Bounds on the pair-binding energy of a Möbius ladder with 5 rungs in the attractive Hubbard model

The 10 sites have one orbital each, and the 15 bonds are 1–2–…–10, 1–6, 1–10, 2–7, 3–8, 4–9 and 5–10. The Hamiltonian is H = −Σ tᵢⱼhᵢⱼ + U Σ nᵢ↑nᵢ↓, where hᵢⱼ = Σσ (c†ᵢσ cⱼσ + h.c.) hops along a bond. The hopping tᵢⱼ is 1.5 on 1–2, 1–10, 2–3, 3–4, 4–5, 5–6, 6–7, 7–8, 8–9 and 9–10, and 1 on the other bonds, with U = −3.

E(N) is the lowest energy of this finite lattice model with N electrons and any spin. We bound Δ = E(8) + E(6) − 2E(7).

Bounds are rounded outwards (lower ones down, upper ones up). Differences and percentages come from the printed numbers.

The one-electron levels are ±4, ±1.927 (twice) and ±1.427 (twice), so seven free electrons leave an open shell, with one in the two orbitals at −1.427.

energy | N = 6 | N = 7 | N = 8 | second difference
free electrons | −15.708 | −17.135 | −18.562 | 0.000
least interaction energy | −9 | −9 | −12 | −3
best determinant found (upper bounds) | −18.558 | −20.800 | −23.613 | −0.571
Lanczos vector (upper bounds) | −19.610 | −21.662 | −24.802 | −1.088

The Lanczos vectors have spins 0, 1/2 and 0. To prove Δ < 0, a lower bound on E(7) must exceed the mean of its neighbours' upper bounds, −22.206. For each N we minimize ⟨H⟩ over moments for which ⟨A†B⟩ is a positive semidefinite matrix and ⟨A†(Σnᵢ − N)⟩ = 0, averaging over the 20 permutations of the sites that preserve H, and verify the dual solution in interval arithmetic. For N = 7 every multiplet has a member with total Sᶻ = ½, so that is fixed too. At odd N, operators that lead to an impossible sector are set to annihilate the state. Rung 0 draws A and B from 1, cᵢσ, nᵢ, nᵢ↑nᵢ↓, cᵢ↑cᵢ↓ and the spins Sᵢ, and each later rung adds a family, all together with adjoints, spin-rotated images and i ↔ j.

rung | added | most moments | seconds | E(6) ≥ | E(7) ≥ | E(8) ≥ | Δ ≥ | Δ ≤
0 | – | 53 | 0.1 | −24.709 | −26.136 | −30.563 | −11.948 | 7.860
1 | nᵢ↓cᵢ↑ on the 10 sites | 73 | 0.1 | −20.653 | −23.144 | −25.975 | −3.304 | 1.876
2 | c†ⱼ↓cᵢ↑cᵢ↓ on the 15 bonds | 172 | 0.3 | −20.601 | −23.031 | −25.897 | −3.174 | 1.650
3 | nᵢcⱼ↑ on the 15 bonds | 331 | 0.7 | −19.953 | −22.255 | −25.215 | −1.844 | 0.098
4 | c†ᵢσ cⱼσ′ and cᵢσ cⱼσ′ on the 15 bonds | 484 | 1.0 | −19.950 | −22.255 | −25.210 | −1.836 | 0.098
5 | c†ₖ↓cᵢ↑cᵢ↓ on the 20 pairs i, k two bonds apart | 775 | 2.3 | −19.887 | −22.178 | −25.141 | −1.704 | −0.056
6 | nᵢcₖ↑ on the 20 pairs i, k two bonds apart | 1034 | 5.2 | −19.823 | −22.091 | −25.075 | −1.574 | −0.230
7 | Sᶻᵢcⱼ↑ + S⁻ᵢcⱼ↓ on the 15 bonds | 1399 | 12 | −19.784 | −22.023 | −25.009 | −1.469 | −0.366

Rung 5 is the first to prove Δ < 0, so no chemical potential makes N = 7 the ground state. Moving one electron between two separate copies that hold 7 each lowers their total energy by 0.366 to 1.469. The last brackets on the three energies are 0.174, 0.361 and 0.207 wide, which makes that on Δ 1.103 wide, or 101% of the trial states' |Δ|.

Rung 7 gives these bounds when it is told less about the sector. With only the mean number fixed, it admits an equal mixture of 6 and 8 electrons, so no list of operators could prove Δ < 0.

rung 7 with | E(6) ≥ | E(7) ≥ | E(8) ≥ | Δ ≥ | Δ ≤
no condition on Sᶻ | −19.784 | −22.427 | −25.009 | −1.469 | 0.442
only ⟨Σnᵢ⟩ = N | −19.788 | −22.431 | −25.013 | −1.477 | 0.450

These are some of the last rung's uncertified moments, with the symmetry-averaged trial states' in brackets.

moment | N = 6 | N = 7 | N = 8
⟨n₁⟩ | 0.600 (0.600) | 0.700 (0.700) | 0.800 (0.800)
Σ⟨nᵢ↑nᵢ↓⟩ | 1.742 (1.694) | 1.966 (1.815) | 2.499 (2.432)

Around other electron numbers, rung 7 gives:

N | E(N) ≥ | E(N) ≤ | Δ ≥ | trial Δ | Δ ≤
3 | −10.845 | −10.792 | – | – | –
4 | −14.268 | −14.150 | 0.818 | 1.161 | 1.397
5 | −16.637 | −16.347 | −1.358 | −1.066 | −0.486
6 | −19.784 | −19.610 | 0.560 | 1.211 | 1.559
7 | −22.023 | −21.662 | −1.469 | −1.088 | −0.366
8 | −25.009 | −24.802 | 0.533 | 1.100 | 1.514
9 | −27.048 | −26.842 | −1.254 | −0.969 | −0.557
10 | −29.929 | −29.851 | 2.606 | 3.018 | 3.174
11 | −30.048 | −29.842 | – | – | –